An electron in a layer with an electric field: hypervirial bounds

In effective atomic units, H = −½ d²/dz² + 10z acts in the 1D continuum region 0 < z < 1, with ψ = 0 on both walls. The electric force is 10, towards the left wall. Use moments of the density to locate E, the second level, and its force on the wall at z = R = 1, meaning −∂E/∂R at fixed potential.

Bounds, including intermediate ones, are rounded outwards (lower ones down, upper ones up). Gaps come from the printed numbers.

With z = x and e = 2E, u = ψ obeys −u″ + Qu = eu, where Q = 20x. Let ∫u² dx = 1 and w = u′(1)². For g(0) = 0, the commutator with g∂ + ∂g gives ⟨Dg⟩ = g(1)w, where Dg = ½g‴ + 2(e − Q)g′ − Q′g. So
  g = x: w = 2e − 60⟨x⟩
  g = x²: w = 4e⟨x⟩ − 100⟨x²⟩
  g = x³: w = 6e⟨x²⟩ + 3 − 140⟨x³⟩
  g = x⁴: w = 8e⟨x³⟩ + 12⟨x⟩ − 180⟨x⁴⟩
  g = x⁵: w = 10e⟨x⁴⟩ + 30⟨x²⟩ − 220⟨x⁵⟩
  g = x⁶: w = 12e⟨x⁵⟩ + 60⟨x³⟩ − 260⟨x⁶⟩
  g = x⁷: w = 14e⟨x⁶⟩ + 105⟨x⁴⟩ − 300⟨x⁷⟩
  g = x⁸: w = 16e⟨x⁷⟩ + 168⟨x⁵⟩ − 340⟨x⁸⟩
If Dg > 0 inside and g(1) ≤ 0, the two sides have opposite signs, so no level has that e. Dg is linear in e, so checking two energies excludes all between. The windows below are placed knowing the levels, from local-energy bounds.

g = 2x − 58x² + 225x³ − 256x⁴ − 14x⁵ + 173x⁶ − 72x⁷ has g(1) = 0 and
  Dg = e(4 − 232x + 1350x² − 2048x³ − 140x⁴ + 2076x⁵ − 1008x⁶) + 675 − 3192x + 5380x² − 21120x³ + 38520x⁴ + 3080x⁵ − 44980x⁶ + 21600x⁷.
At e = 28 that is 787 − 9688x + 43180x² − 78464x³ + 34600x⁴ + 61208x⁵ − 73204x⁶ + 21600x⁷, which stays above 0.8 on 0 < x < 1, coming closest near x = 0.64.
At e = 31 that is 799 − 10384x + 47230x² − 84608x³ + 34180x⁴ + 67436x⁵ − 76228x⁶ + 21600x⁷, which stays above 2.1 on 0 < x < 1, coming closest near x = 0.68.
This excludes 28 ≤ e ≤ 31.

g = x − 16x² − 24x³ + 485x⁴ − 1428x⁵ + 1828x⁶ − 1105x⁷ + 259x⁸ has g(1) = 0 and
  Dg = e(2 − 64x − 144x² + 3880x³ − 14280x⁴ + 21936x⁵ − 15470x⁶ + 4144x⁷) − 72 + 5760x − 41240x² + 113040x³ − 203325x⁴ + 357672x⁵ − 475280x⁶ + 331500x⁷ − 88060x⁸.
At e = 36 that is 3456x − 46424x² + 252720x³ − 717405x⁴ + 1147368x⁵ − 1032200x⁶ + 480684x⁷ − 88060x⁸, which stays above 7.8x on 0 < x < 1, coming closest near x = 0.88.
At e = 41 that is 10 + 3136x − 47144x² + 272120x³ − 788805x⁴ + 1257048x⁵ − 1109550x⁶ + 501404x⁷ − 88060x⁸, which stays above 0.51 on 0 < x < 1, coming closest near x = 0.69.
This excludes 36 ≤ e ≤ 41.

Local-energy bounds show that the second level is the only one between e = 41 and 74, with the next Δ ≈ 49.3 higher. For each degree of g, linear programs extend chains of excluded windows inwards from those two values until the steps become small, each aimed part of the way to the known level and checked exactly. On what is left, any g with g(1) = 1 puts w between the extremes of Dg.
degree | new windows | e ≥ | e ≤ | gap/Δ | w ≥ | w ≤ | seconds
4 | 0 | 41 | 74 | 0.67 | – | – | 0.04
6 | 0 | 41 | 74 | 0.67 | – | – | 0.07
8 | 2 | 41 | 74 | 0.67 | – | – | 0.1
10 | 3 | 48 | 74 | 0.53 | – | – | 0.2
12 | 13 | 49.39 | 49.88 | 0.0099 | 68.04 | 68.99 | 0.6
14 | 11 | 49.590 | 49.626 | 7.3e-4 | 68.436 | 68.505 | 0.6
16 | 11 | 49.6048 | 49.6073 | 5.1e-5 | 68.4644 | 68.4693 | 0.8
The best of these give 24.8024 ≤ E ≤ 24.8037, and the force w/(2R³) = w/2 lies between 34.2322 and 34.2347.

The eigenfunction has e ≈ 49.61, ⟨x⟩ ≈ 0.5124 and ⟨x²⟩ ≈ 0.3321 (uncertified), so the first relation reads w ≈ 99.22 − 30.74 ≈ 68.5.